Ground-state positivity for the transverse-field Ising model on a graph of six sites and six bonds

Each site has a spin ½ with Pauli matrices X, Y, Z, and a string is a product of these. Without a trial state, bound ⟨O⟩ from below in every ground state, for
  (a) H = −Z₁Z₂ − Z₁Z₃ − Z₂Z₄ − Z₃Z₅ − Z₄Z₅ − Z₄Z₆ − 3X₁ − 3X₂ − 3X₃ − 3X₄ − 3X₅ − 3X₆
    O = X₃
  (b) H = Z₁Z₂ + Z₁Z₃ + Z₂Z₄ + Z₃Z₅ + Z₄Z₅ + Z₄Z₆ − X₁ − X₂ − X₃ − X₄ − X₅ − X₆
    O = X₃

Lower bounds are rounded down. Percentages come from the rounded numbers as printed.

(a) No operator A can lower a ground state's energy E₀, so ⟨A†[H, A]⟩ = ⟨A†(H − E₀)A⟩ ≥ 0. Write Re for the Hermitian part. Squares have nonnegative means in any state. Take
  A₁ = 9Z₃ − 7iY₃
    [H, A₁] = 14Z₁X₃ + 14X₃Z₅ + 54iY₃ − 42Z₃
    Re(A₁†[H, A₁]) = −756 + 98Z₁Z₃ + 98Z₃Z₅ + 780X₃
  A₂ = 7 − 6X₃ − 2Z₁Z₃ − 2Z₃Z₅
    A₂² = 93 − 84X₃ − 28Z₁Z₃ − 28Z₃Z₅ + 8Z₁Z₅
Let W = 2Re(A₁†[H, A₁]) + 7A₂², and compare it with O term by term:
operator | coefficient in W | in 972·O
X₃ | 2·780 + 7·(−84) = 972 | 972
Z₁Z₃ | 2·98 + 7·(−28) = 0 | 0
Z₃Z₅ | 2·98 + 7·(−28) = 0 | 0
Z₁Z₅ | 7·8 = 56 | 0
1 | 2·(−756) + 7·93 = −861 | 0
So 972·O = W + 861 − 56Z₁Z₅. As ⟨W⟩ ≥ 0 and no string's mean exceeds 1 in size, ⟨O⟩ ≥ (861 − 56)/972 = 805/972 ≥ 0.8281.

Numerically (uncertified) the mean is 0.971, of which the bound proves 85%.

(b) Take
  A₁ = 2Z₃ − iY₃
    [H, A₁] = −2Z₁X₃ − 2X₃Z₅ + 4iY₃ − 2Z₃
    Re(A₁†[H, A₁]) = −8 − 2Z₁Z₃ − 2Z₃Z₅ + 10X₃
  A₂ = 9Y₃ + 4iZ₃ + 4iZ₁X₃ + 4iX₃Z₅
    A₂†A₂ = 129 − 72X₃ + 72Z₁Z₃ + 72Z₃Z₅ + 32Z₁Z₅
Let W = 36Re(A₁†[H, A₁]) + A₂†A₂:
operator | in W | in 288·O
X₃ | 36·10 − 72 = 288 | 288
Z₁Z₃ | 36·(−2) + 72 = 0 | 0
Z₃Z₅ | 36·(−2) + 72 = 0 | 0
Z₁Z₅ | 32 | 0
1 | 36·(−8) + 129 = −159 | 0
So 288·O = W + 159 − 32Z₁Z₅. Thus ⟨O⟩ ≥ (159 − 32)/288 = 127/288 ≥ 0.4409.

Numerically the mean is 0.820, of which the bound proves 54%.